A spin-4 Bose gas with collision energies 0, 3, 1, 6, 5: bounds for all particle numbers

N bosons of spin f = 4 share one spatial mode, so each has 9 states. With n_F the number of pairs of total spin F = 0, 2, 4, 6, 8,
H = 3 n₂ + n₄ + 6 n₆ + 5 n₈.
Bound the ground-state energy E_N for every N, and the energy per pair e = lim 2E_N/N².

After allowing for any numerical error, bounds are rounded outwards (lower ones down, upper ones up), and the certificate's constant and x_F terms down. Gaps and percentages come from the printed numbers.

The energy per pair is linear in the fractions x_F of pairs with each F, and any condensate bounds it from above. In one Zeeman state the x_F are squared Clebsch–Gordan coefficients, and the energies are about 5 for |4⟩, 5.467 for |3⟩, 3.996 for |2⟩, 4.060 for |1⟩ and 3.711 for |0⟩. The lowest has x = (1/9, 100/693, 162/1001, 20/99, 490/1287). Among all superpositions of two Zeeman states, the following have the two lowest interior minima. The state √p |4⟩ + √(1 − p) |−2⟩ has 5 p² + (2857/715) (1 − p)² + (710/143) p(1 − p), which is 15685/4576 ≤ 3.428 at p = 3/8. The state √p |4⟩ + √(1 − p) |−4⟩ has at most 5 p² + 5 (1 − p)² + 3.9811 p(1 − p), which is at most 3.496 at p = 1/2. Varying all 9 amplitudes gives e ≤ 3.428, with x ≈ (0, 0.057, 0.418, 0.213, 0.312).

For k = 1, …, 8, the rank-k multipole's square, N + 2 Σ R_k(F) n_F with the 6j symbol R_k(F) = 9{4 4 F; 4 4 k}, isn't negative. So G_k = Σ R_k(F) x_F ≥ −1/(N − 1), which tends to 0. Minimizing over the x_F under such conditions bounds e from below. Start from e ≥ 0 at x₀ = 1, and each time impose the violated one that gains most. Bounds come from the unrounded minima.
1. G₁ = (−20 x₀ − 17 x₂ − 10 x₄ + x₆ + 16 x₈)/20 is −1 there. Imposing G₁ ≥ 0 gives e ≥ 2.538, at x₄ = 8/13 and x₈ = 5/13. In its place, G₅ (which was −1.0) would give 1.803, G₇ (which was −1.0) would give 0.718 and G₃ (which was −1.0) would give 0.678.
2. G₅ = (−572 x₀ + 247 x₂ − 166 x₄ + 241 x₆ + 16 x₈)/572 is −0.168 there. Imposing G₅ ≥ 0 gives e ≥ 3.177, at x₂ = 16/77, x₄ = 32/91 and x₈ = 63/143. In its place, G₄ (which was −0.11) would give 2.580.
3. G₄ = (2002 x₀ − 299 x₂ − 467 x₄ + 721 x₆ + 196 x₈)/2002 is −0.0699 there. Imposing G₄ ≥ 0 gives e ≥ 3.308, at x₀ ≈ 0.047, x₂ ≈ 0.242, x₄ ≈ 0.243 and x₈ ≈ 0.468.
All 8 now hold. As Σ x_F = 1,
3 x₂ + x₄ + 6 x₆ + 5 x₈ ≥ 3.308 + 1.767 G₁ + 3.409 G₅ + 1.868 G₄ + 0.4945 x₆,
so for every N, 3.308 N(N − 1) − 7.044 N ≤ 2E_N ≤ 3.428 N(N − 1). This certificate is rounded.

Unrounded, the best condensate has G₁ ≈ 0.0032, G₂ ≈ 0.020, G₃ ≈ 0.23, G₄ ≈ 0.0013, G₅ ≈ 0.0017, G₆ ≈ 0.17, G₇ ≈ 0.19, G₈ ≈ 0.071. With its energy rounded up to 3.428, the excess of 0.12 over 3.308 comes from the certificate's terms (multiplier times value in the unrounded state), led by 0.4945·0.213 for x₆ (88%), 3.409·0.00174 for G₅ (5%), 1.767·0.00319 for G₁ (5%) and 1.868·0.00130 for G₄ (2%).

Any q of the bosons have at least the q-particle ground energy, so that energy per pair also bounds e. It can be taken for the plain H, or after subtracting the best multiples of the G_k.
q | levels | e ≥, plain | e ≥, with G_k | gap | time
2 | 5 | 0.000 | 3.308 | 16% | 1 ms
3 | 13 | 0.999 | 3.308 | 16% | 0.1 s
4 | 33 | 2.212 | 3.316 | 15% | 0.3 s
6 | 151 | 2.462 | 3.325 | 14% | 0.7 s
8 | 526 | 2.823 | 3.333 | 13% | 1 s
Gaps are shares of 187/45 − 3.428, the gain over the mean pair energy. So 3.333 ≤ e ≤ 3.428, with the lower bound from the row q = 8, whose own certificate isn't printed. With the energy capped at that upper bound, the linear program proves that the optimal condensate has x₀ ≤ 0.091 and a spin per boson, √(20 G₁), of at most 1.17.

At finite N, the bounds on E_N are:
N | ≥ (same certificate) | ≥ (linear program at this N) | ≤ (diagonalization) | ≤ (condensate)
6 | 28.4 | 29.8 | 37.0 | 51.5
8 | 64.4 | 65.1 | 79.1 | 96.0
9 | 87.3 | 87.6 | 101.8 | 123.5
12 | 176.0 | 176.0 | 197.6 | 226.3
16 | 340.6 | 340.6 | 375.5 | 411.4